Lehmann's bounds on four ¹A₁ levels of B₃¹³⁺ (isosceles triangle with apex angle 90°, R = 1 bohr)

Two electrons move in the continuum around fixed nuclei: B(1) and B(3) are each a distance R from B(2), at an angle of 90°, where R = 1. In atomic units Ĥ = h₁ + h₂ + 1/r₁₂, with h = −∇²/2 − 5/r_B(1) − 5/r_B(2) − 5/r_B(3). Energies omit the nuclear repulsion, 2·25/1 + 25/1.4142 ≈ 67.678. The point group is C2v, with B(1) at (0, 0.71, −0.24), B(2) at (0, 0, 0.47) and B(3) at (0, −0.71, −0.24). In the sector ¹A₁ (totally symmetric), the levels are E₀ ≤ E₁ ≤ …, with each multiplet counted once. Enclose the lowest few together.

Energy bounds are rounded outwards (lower ones and ρ down, upper ones up), and certified gaps are rounded up. Heights above E₀ and their percentages come from the printed bounds.

The states of h below −5.74 are counted by the eigenvalues above 1 of its Birman–Schwinger kernel. Expanding that in 1950 Sturmians, with a bound on the rest, shows that eigenvalue number 26 is at most 0.982, so there are only 25: 11×a₁ + 6×b₂ + 5×b₁ + 3×a₂. Gaussian orbitals |i⟩ approximate those, and 2×b₁ + 4×b₂ + 5×a₁ + a₂ more allow for correlation. Bounds on their residuals prove h ≥ Σ eᵢ|i⟩⟨i| − 5.74(1 − P), where P projects on all 37. These are the main ones used below, with their radius about the centre of charge, their mean inverse distance from each kind of centre (which shows where they sit) and their e:

orbital | √⟨r²⟩ | ⟨1/r_B(1)⟩ | ⟨1/r_B(2)⟩ | e
1a₁ | 0.582 | 1.34 | 4.09 | −22.984
1b₂ | 0.789 | 2.88 | 1.04 | −21.101
2a₁ | 0.756 | 2.52 | 2.02 | −20.838
3a₁ | 0.722 | 1.45 | 1.49 | −12.836
4a₁ | 0.97 | 1.15 | 1.49 | −10.658

Without repulsion a configuration has its bare energy, the sum of its e. A state with an electron outside P is only known to lie above −22.984 − 5.74 = −28.724, a ceiling on every bound from these orbitals. Bazley's projection restores part of the repulsion: by Cauchy–Schwarz, 1/r₁₂ is at least the operator that is (Q r₁₂ Q)⁻¹ on a set Q of configurations and 0 elsewhere, so that replacement lowers every level.

Alone in Q, a configuration is lifted by 1/⟨r₁₂⟩, which is less than its true ⟨1/r₁₂⟩, while the others stay at their bare energies. The lowest few are:

sector | configuration | bare | ⟨r₁₂⟩ | bare + 1/⟨r₁₂⟩ | ⟨1/r₁₂⟩
¹A₁ | (1a₁)² | −22.984 − 22.984 = −45.968 | 0.6190 | −44.35 | 2.40
¹A₁ | 1a₁ 2a₁ | −22.984 − 20.838 = −43.822 | 0.7881 | −42.55 | 2.06
¹A₁ | (1b₂)² | −21.101 − 21.101 = −42.202 | 0.9235 | −41.12 | 1.96
¹A₁ | (2a₁)² | −20.838 − 20.838 = −41.676 | 0.9474 | −40.62 | 1.73
¹A₁ | 1a₁ 3a₁ | −22.984 − 12.836 = −35.820 | 0.8653 | −34.66 | 1.56
¹A₁ | 2a₁ 3a₁ | −20.838 − 12.836 = −33.674 | 0.9344 | −32.60 | 1.47
¹A₁ | 1a₁ 4a₁ | −22.984 − 10.658 = −33.642 | 1.057 | −32.70 | 1.34

That projection supplies a ρ ≤ Eₙ. Take the lowest n Ritz functions ψ of K correlated Gaussians, with upper bounds λ and residuals r = (Ĥ − λ)ψ. If their matrix of (Ĥ − x)(Ĥ − ρ) has k negative eigenvalues, then at least k levels lie between x and ρ, so Eₙ₋ₖ > x. That is Lehmann's bound. Even with half its kinetic energy, h is certified to stay above −42. So with T the electrons' kinetic energy and any s > 0, Ĥ + c ≥ (T + s)/2 for c = 84 + s/2. Dividing the product by Ĥ + c gives a weighted bound, in which (ρ + c)μ takes the place of ‖r‖² when x is near λ, for a certified μ ≥ 2⟨r|(T + s)⁻¹|r⟩. For comparison, "one by one" estimates the gap from applying that to single functions from the top down, each taking as its ρ the better of the result for the level above and Bazley's bound on it.

¹A₁ has 16·17/2 (a₁⊗a₁) + 10·11/2 (b₂⊗b₂) + 7·8/2 (b₁⊗b₁) + 4·5/2 (a₂⊗a₂) = 229 configurations. With Q made from the lowest orbitals:

orbitals | size of Q | E₀ ≥ | E₁ ≥ | E₂ ≥ | E₃ ≥ | E₄ ≥
1 | 1 | −44.353 | −43.822 | −42.202 | −41.676 | −35.820
2 | 2 | −44.334 | −43.822 | −41.676 | −41.091 | −35.820
3 | 4 | −44.247 | −42.210 | −41.080 | −39.814 | −35.820
4 | 7 | −44.239 | −42.188 | −41.058 | −39.770 | −34.606
6 | 10 | −44.228 | −42.184 | −41.058 | −39.738 | −34.602
9 | 20 | −44.199 | −42.128 | −41.034 | −39.715 | −34.577
13 | 35 | −44.192 | −42.107 | −41.019 | −39.670 | −34.562
25 | 108 | −44.179 | −42.087 | −41.008 | −39.640 | −34.517
31 | 163 | −44.165 | −42.049 | −40.985 | −39.544 | −34.498
37 | 229 | −44.110 | −41.962 | −40.941 | −39.428 | −34.444

Take n = 4, ρ = −34.45, s = 20 and c = 94. In brackets is each Ritz value's gap to its weighted lower bound, with both rounded outwards:

K | λ₀ | λ₁ | λ₂ | λ₃ | seconds
8 | −42.765 (20.384) | −41.182 (9.603) | −39.671 (10.220) | −38.064 (11.253) | 0.5
16 | −43.759 (2.664) | −41.564 (3.285) | −40.534 (3.267) | −38.859 (4.022) | 0.9
32 | −43.940 (0.503) | −41.707 (0.648) | −40.724 (0.750) | −39.026 (1.001) | 2.0
64 | −43.972 (0.072) | −41.739 (0.100) | −40.757 (0.122) | −39.059 (0.166) | 6.3
128 | −43.9771 (0.0077) | −41.743 (0.013) | −40.762 (0.015) | −39.065 (0.021) | 20
256 | −43.97758 (0.00072) | −41.7442 (0.0012) | −40.7625 (0.0015) | −39.0658 (0.0024) | 76

At K = 256, the certified gaps compare with the estimates from the matrix's diagonal alone:

level | ‖r‖²/(ρ − λ) | unweighted gap | μ(ρ + c)/(ρ − λ) | weighted gap | one by one
E₀ | 8.55/9.52758 ≈ 0.90 | 0.92 | 0.000114·59.55/9.52758 ≈ 0.00071 | 0.00072 | 0.0027
E₁ | 10.0/7.2942 ≈ 1.4 | 1.5 | 0.000129·59.55/7.2942 ≈ 0.0011 | 0.0012 | 0.0070
E₂ | 11.5/6.3125 ≈ 1.8 | 1.8 | 0.000151·59.55/6.3125 ≈ 0.0014 | 0.0015 | 0.0049
E₃ | 9.99/4.6158 ≈ 2.2 | 2.2 | 0.000173·59.55/4.6158 ≈ 0.0022 | 0.0024 | 0.0022

level | leading configurations (uncertified) | best enclosure | height above E₀
E₀ | (1a₁)² 84%, 1a₁ 2a₁ 13% | [−43.97830, −43.97758] | —
E₁ | 1a₁ 2a₁ 64%, (1b₂)² 18% | [−41.7454, −41.7442] | [2.23218, 2.23410] (±0.043%)
E₂ | (2a₁)² 39%, (1b₂)² 38% | [−40.7640, −40.7625] | [3.21358, 3.21580] (±0.035%)
E₃ | (2a₁)² 53%, (1b₂)² 42% | [−39.0682, −39.0658] | [4.90938, 4.91250] (±0.032%)